Nine quantum particles joined as a tree with four leaves: bounds from springs

Nine distinguishable particles of mass 1 move in the two-dimensional continuum at zero total momentum. They are bonded along 12, 13, 15, 26, 29, 34, 67, 78, and H = Σpᵢ²/2mᵢ + Σ_bonds v(r), with ħ = 1. Bound the ground-state energy E for v = −1/√r and v = r³.

Bounds are rounded outwards (lower ones down, upper ones up), and the constants in their formulas in the safe direction. Percentages come from the printed numbers.

If the kinetic energy is at least Σap², with each p conjugate to its bond, then E is at least the sum of the lowest levels e(a) of ap² + v. The naive split divides each particle's 1/2m equally among its bonds. Any springs kr²/2 on the bonds give a split that wastes nothing: if their ground state has ⟨r²⟩ = D on a bond, then a = kD²/2 and p = Σₗ⟨rₗ·r⟩pₗ/⟨r²⟩ (optimized Hall–Post). In the tables D, a and e are rounded down in turn, and sums count each bond of a row. For k = 1 the normal modes' z = ω² solve z⁸ − 16z⁷ + 103z⁶ − 344z⁵ + 641z⁴ − 668z³ + 371z² − 98z + 9 = 0, and are 0.186, 0.482, 0.704, 1.41, 2.13, 2.85, 3.54, 4.70, so Σω = ΣD ≈ 10.35.
bonds | naive a | D | a
12 | 1/6 + 1/6 = 1/3 | 1.201950 | 0.722341
13 | 1/6 + 1/4 = 5/12 | 1.255143 | 0.787691
15 | 1/6 + 1/2 = 2/3 | 1.323887 | 0.876338
26 | 1/6 + 1/4 = 5/12 | 1.242728 | 0.772186
29 | 1/6 + 1/2 = 2/3 | 1.323456 | 0.875767
34 | 1/4 + 1/2 = 3/4 | 1.355128 | 0.918185
67 | 1/4 + 1/4 = 1/2 | 1.289228 | 0.831054
78 | 1/4 + 1/2 = 3/4 | 1.357541 | 0.921458

For v = −1/√r, scaling gives e(a) ≥ −0.645655/a^(1/3). The best springs obey k ∝ 1/D^(5/4), solved by iteration (0.08 s) and rounded.
bond | naive e | e at k = 1 | tuned k | D | a | e
12 | −0.9312 | −0.71960 | 1 | 1.2196 | 0.7437 | −0.71264
13 | −0.8645 | −0.69912 | 0.89 | 1.3366 | 0.7949 | −0.69700
15 | −0.7391 | −0.67470 | 0.78 | 1.4894 | 0.8651 | −0.67761
26 | −0.8645 | −0.70377 | 0.92 | 1.3015 | 0.7791 | −0.70168
29 | −0.7391 | −0.67485 | 0.78 | 1.4880 | 0.8635 | −0.67803
34 | −0.7107 | −0.66429 | 0.72 | 1.5878 | 0.9075 | −0.66689
67 | −0.8135 | −0.68674 | 0.83 | 1.4152 | 0.8311 | −0.68673
78 | −0.7107 | −0.66351 | 0.71 | 1.6043 | 0.9136 | −0.66540
Summing over bonds gives E ≥ −6.3733 (naive), −5.48658 (k = 1) and −5.48598 (tuned k). Parabolas α + 0.0813 kr²/2 that touch v lie above it, so envelope theory gives Σα + Σω ≤ −6.6905 + 9.3862 × √0.0813, and E ≤ −4.0141. A Gaussian with variances sD has ⟨H⟩ ≤ 2.3466/s − 7.5476/s^(1/4), so E ≤ −5.2638 at s = 1.34. Write it as exp(−ρ²/4s). Any function of this hyperradius ρ sees at most −0.58665∇² − 14.793/√ρ in 16 dimensions, the operator that reproduces those terms, so E ≤ −5.2958. On a tree, a product of two-body ground states has no cross terms, so E ≤ 8 e(1) ≤ −5.1652, as e(1) ≤ −0.645654.
Thus −5.48598 ≤ E ≤ −5.2958. Relative to the best upper bound, the three splits fall short by 20%, 3.6% and 3.6%, and the envelope misses by 24%. Tuning the springs closes under 1% of the gap left at k = 1.

For v = r³, scaling gives e(a) ≥ 2.18746 a^(3/5). The best springs obey k ∝ √D, solved by iteration (0.08 s) and rounded.
bond | naive e | e at k = 1 | tuned k | D | a | e
12 | 1.131 | 1.79963 | 0.95 | 1.230150 | 0.718802 | 1.79434
13 | 1.293 | 1.89563 | 0.97 | 1.273602 | 0.786700 | 1.89419
15 | 1.715 | 2.02089 | 0.99 | 1.331909 | 0.878120 | 2.02335
26 | 1.293 | 1.87315 | 0.96 | 1.267041 | 0.770588 | 1.87082
29 | 1.715 | 2.02010 | 0.99 | 1.331689 | 0.877830 | 2.02295
34 | 1.840 | 2.07825 | 1 | 1.356201 | 0.919640 | 2.08022
67 | 1.443 | 1.95757 | 0.98 | 1.302586 | 0.831397 | 1.95805
78 | 1.840 | 2.08269 | 1 | 1.358274 | 0.922454 | 2.08404
Summing over bonds gives E ≥ 12.270 (naive), 15.72791 (k = 1) and 15.72796 (tuned k). Parabolas α + 2.72 kr²/2 that touch v lie below it, so envelope theory gives Σα + Σω ≥ −2.809 + 10.248 × √2.72, and E ≥ 14.092. A Gaussian with variances sD has ⟨H⟩ ≤ 2.5621/s + 44.935 s^(3/2), so E ≤ 15.794 at s = 0.27. Functions of its hyperradius see at most −0.64053∇² + 0.67121 ρ³ in 16 dimensions, so E ≤ 15.779. On a tree, a product of two-body ground states has no cross terms, so E ≤ 8 e(1) ≤ 17.500, as e(1) ≤ 2.18747.
Thus 15.72796 ≤ E ≤ 15.779. Relative to the best upper bound, the three splits fall short by 22%, 0.32% and 0.32%, and the envelope misses by 11%. Tuning the springs closes under 1% of the gap left at k = 1.